Exactly solvable pieces for the spin-5/2 Heisenberg model on the rhombohedral lattice, J = (3/4, 1)

Spins 5/2 sit on the infinite rhombohedral lattice (triangular layers in ABC stacking). Its 3D cell has one site (A), and A(1,−1,0) is A shifted by (1,−1,0) cells. Each cell's six bonds form two symmetry classes:
class 1, J₁ = 3/4: A–A(1,−1,0), A–A(1,0,1), A–A(0,1,1) (in a layer, making sheets)
class 2, J₂ = 1: A–A(1,0,0), A–A(0,1,0), A–A(0,0,1) (between layers, making a connected net)
H = Σ J Sᵢ·Sⱼ counts each bond once, with ħ = 1. Bound the ground-state energy per site, e.

Decimal bounds are rounded outwards (lower ones down, upper ones up). Gaps and percentages come from the printed numbers.

Let cₖ be the mean of ⟨S·S⟩ over class k. The classes have 3 and 3 bonds per site, so e = (9/4)c₁ + 3c₂. An operator inequality on a small piece, averaged over its symmetry copies, constrains c₁ and c₂ in any state. Minimizing e under such constraints gives a lower bound. A piece's sites are numbered as listed, and a sum of spins shares its letter with its quantum number.

Single bonds allow −35/4 ≤ c₁, c₂ ≤ 25/4, so e ≥ −735/16, with the optimum c = (−35/4, −35/4).

Stars.
(a) On the six-arm star {A, A(1,0,0), A(−1,0,0), A(0,1,0), A(0,−1,0), A(0,0,1), A(0,0,−1)}, K = S₂+…+S₇ and T = S₁+K give S₁·K = (1/2)T(T+1) − (1/2)K(K+1) − 35/8, with minimum −40 at (K, T) = (15, 25/2) (next −75/2 at (14, 23/2), then −35 at (13, 21/2)). Its six bonds of class 2 give 6c₂ ≥ −40, which the last optimum's −105/2 violates.
(b) On the twelve-arm star {A, A(1,0,0), A(−1,0,0), A(0,1,0), A(0,−1,0), A(0,0,1), A(0,0,−1), A(1,−1,0), A(−1,1,0), A(1,0,1), A(−1,0,−1), A(0,1,1), A(0,−1,−1)}, K = S₂+…+S₁₃ and T = S₁+K give S₁·K = (1/2)T(T+1) − (1/2)K(K+1) − 35/8, with minimum −155/2 at (K, T) = (30, 55/2) (next −75 at (29, 53/2), then −145/2 at (28, 51/2)). Its six class-1 and six class-2 bonds give 6c₁ + 6c₂ ≥ −155/2, which the last optimum's −105 violates.
By (a) and (b), e = (1/8)(6c₂) + (3/8)(6c₁ + 6c₂) ≥ −5 − 465/16 = −545/16, now at c = (−25/4, −20/3).

Simplices.
(c) On the tetrahedron {A, A(1,0,0), A(0,1,0), A(0,0,−1)}, T = S₁+S₂+S₃+S₄ gives S₁·S₂ + S₁·S₃ + S₁·S₄ + S₂·S₃ + S₂·S₄ + S₃·S₄ = (1/2)T(T+1) − 35/2, with minimum −35/2 at T = 0 (next −33/2 at 1, then −29/2 at 2). Its bonds 2–3, 2–4, 3–4 (class 1) and 1–2, 1–3, 1–4 (class 2) give 3c₁ + 3c₂ ≥ −35/2, which the last optimum's −155/4 violates.
By (a) and (c), e = (1/8)(6c₂) + (3/4)(3c₁ + 3c₂) ≥ −5 − 105/8 = −145/8, now at c = (5/6, −20/3).

Complete multipartite pieces gain nothing, as c = (5/6, −20/3) still satisfies all 5 inequalities kept for these pieces, which aren't listed here.

Pieces with weighted inner bonds.
(d) On the 7-site piece {A, A(1,0,0), A(0,1,0), A(0,0,−1), A(−1,0,0), A(0,−1,0), A(0,0,1)}, K = S₂+S₃+S₄, L = S₅+S₆+S₇, M = K+L and T = S₁+M give S₁·M + S₅·S₆ + S₅·S₇ + S₆·S₇ + S₂·S₃ + S₂·S₄ + S₃·S₄ = (1/2)T(T+1) − (1/2)M(M+1) + (1/2)L(L+1) + (1/2)K(K+1) − 245/8, with minimum −65/2 at (K, L, M, T) = (3/2, 3/2, 3, 1/2), (3/2, 5/2, 4, 3/2) and (5/2, 5/2, 5, 5/2) (next −63/2), up to swapping like groups of sites. Its six class-1 and six class-2 bonds give 6c₁ + 6c₂ ≥ −65/2, which the last optimum's −35 violates.
(e) On the 7-site piece {A, A(1,0,0), A(0,1,0), A(0,0,−1), A(−1,0,0), A(0,−1,0), A(0,0,1)}, K = S₂+S₃+S₄, L = S₅+S₆+S₇, M = K+L and T = S₁+M give 7S₁·M + 5(S₅·S₆ + S₅·S₇ + S₆·S₇) + 5(S₂·S₃ + S₂·S₄ + S₃·S₄) = (7/2)T(T+1) − (7/2)M(M+1) + (5/2)L(L+1) + (5/2)K(K+1) − 1295/8, with minimum −385/2 at (K, L, M, T) = (5/2, 5/2, 5, 5/2), (5/2, 7/2, 6, 7/2) and (7/2, 7/2, 7, 9/2) (next −375/2), up to swapping like groups of sites. Its six class-1 and six class-2 bonds, counted with their weights, give 30c₁ + 42c₂ ≥ −385/2, which the last optimum's −255 violates.
By (d) and (e), e = (1/16)(6c₁ + 6c₂) + (1/16)(30c₁ + 42c₂) ≥ −65/32 − 385/32 = −225/16, now at c = (−35/12, −5/2).

Trial states give upper bounds.
Point the spins in a plane, and turn them by 75°, 195° and 135° per cell along the three axes. Then c₁ = (25/12)cos 30° + (25/12)cos 120° + (25/12)cos 150° and c₂ = (25/12)cos 75° + (25/12)cos 135° + (25/12)cos 165°, so e ≤ −11.1825.
Put A up, reversing with each step along the second or third axis. Then 2 of 3 and 2 of 3 bonds are antiparallel, so c = (−25/12, −25/12) and e ≤ −175/16 = −10.9375.
On each antiparallel bond, with i up and j down, now apply exp(−2iθ SˣᵢSʸⱼ), and write s = sin θ, u = cos θ. These gates commute, and a partner of spin S shortens a site's mean spin by u^(2S). Summing 2S over a site's partners gives m = 40. With g = uᵐ⁻¹, a gated bond's ⟨S·S⟩ is multiplied by gᵢgⱼ + s(gᵢ + gⱼ), and any other's by u^(2S) for each partner that its ends don't share:
  c₁ = (25/12)u⁴⁰ − (25/6)u⁷⁸ − (25/3)su³⁹
  c₂ = (25/12)u⁴⁰ − (25/6)u⁷⁸ − (25/3)su³⁹
At s = 0.03, c ≈ (−2.22239, −2.22239) and e ≤ −11.6675.

Each row keeps the pieces above it, except in the last column. Gaps run from the exact fractions above to the −11.6675 of the gated state, relative to its magnitude.
pieces added | inequalities kept for these pieces (the strongest for each left side) | e ≥ | gap | e ≥ from these and single bonds
single bonds | 4 | −45.9375 | 294% | −45.9375
stars | 7 | −34.0625 | 192% | −34.0625
simplices | 3 | −18.1250 | 55% | −18.3125
complete multipartite pieces | 5 | −18.1250 | 55% | −24.7500
pieces with weighted inner bonds | 444 | −14.0625 | 21% | −14.0625
The last column also rests on:
  c₁ + 2c₂ ≥ −51/4, from equal weights on the triangle {A, A(1,0,0), A(0,0,−1)}
  4c₂ ≥ −30, from equal weights on the square {A, A(1,1,0), A(1,0,0), A(0,1,0)} (opposite corners first)
  4c₁ + 4c₂ ≥ −34, from equal weights on the square pyramid {A(1,0,0), A, A(1,1,1), A(0,1,0), A(1,0,1)}
  for simplices, e = (3/4)(c₁ + 2c₂) + (1/2)(3c₁ + 3c₂) ≥ −153/16 − 35/4 = −293/16
  for complete multipartite pieces, e = (3/16)(4c₂) + (9/16)(4c₁ + 4c₂) ≥ −45/8 − 153/8 = −99/4
Of the inequalities kept in all rows together, 451 aren't printed above, as no bound in the table needs them.

So −14.0625 ≤ e ≤ −11.6675. The gated state leaves slack 5.8313 in (d) and 32.4879 in (e). Multiplied by 1/16 and 1/16, that is 15% and 85% of the gap of 2.3950. With e ≤ −11.6675, single bonds and the lettered inequalities force −6.110 ≤ c₁ ≤ 3.704; −6.667 ≤ c₂ ≤ 0.694.

Varying J₁ alone also uses:
  12c₁ + 6c₂ ≥ −55, from weights 2 (2–3, 2–4, 3–4, 5–6, 5–7, 6–7) and 1 (1–2, 1–3, 1–4, 1–5, 1–6, 1–7) on the 7-site piece {A, A(1,0,0), A(0,1,0), A(0,0,−1), A(−1,0,0), A(0,−1,0), A(0,0,1)}
  6c₁ + 18c₂ ≥ −165/2, from weights 3 (1–2, 1–3, 1–4, 1–5, 1–6, 1–7) and 1 (2–3, 2–4, 3–4, 5–6, 5–7, 6–7) on the 7-site piece {A, A(1,0,0), A(0,1,0), A(0,0,−1), A(−1,0,0), A(0,−1,0), A(0,0,1)}
  30c₁ + 54c₂ ≥ −465/2, from weights 9 (1–2, 1–3, 1–4, 1–5, 1–6, 1–7) and 5 (2–3, 2–4, 3–4, 5–6, 5–7, 6–7) on the 7-site piece {A, A(1,0,0), A(0,1,0), A(0,0,−1), A(−1,0,0), A(0,−1,0), A(0,0,1)}
  30c₁ + 66c₂ ≥ −565/2, from weights 11 (1–2, 1–3, 1–4, 1–5, 1–6, 1–7) and 5 (2–3, 2–4, 3–4, 5–6, 5–7, 6–7) on the 7-site piece {A, A(1,0,0), A(0,1,0), A(0,0,−1), A(−1,0,0), A(0,−1,0), A(0,0,1)}
  30c₁ + 78c₂ ≥ −685/2, from weights 13 (1–2, 1–3, 1–4, 1–5, 1–6, 1–7) and 5 (2–3, 2–4, 3–4, 5–6, 5–7, 6–7) on the 7-site piece {A, A(1,0,0), A(0,1,0), A(0,0,−1), A(−1,0,0), A(0,−1,0), A(0,0,1)}
The bound is then a broken line:
J₁ | optimal c | e ≥
0 to 1/3 | (25/4, −20/3) | −20 + (75/4)J₁
1/3 to 5/13 | (15/4, −35/6) | −35/2 + (45/4)J₁
5/13 to 5/11 | (19/12, −5) | −15 + (19/4)J₁
5/11 to 5/9 | (−1/4, −25/6) | −25/2 − (3/4)J₁
5/9 to 5/7 | (−7/4, −10/3) | −10 − (21/4)J₁
5/7 to 1 | (−35/12, −5/2) | −15/2 − (35/4)J₁
1 to 2 | (−15/4, −5/3) | −5 − (45/4)J₁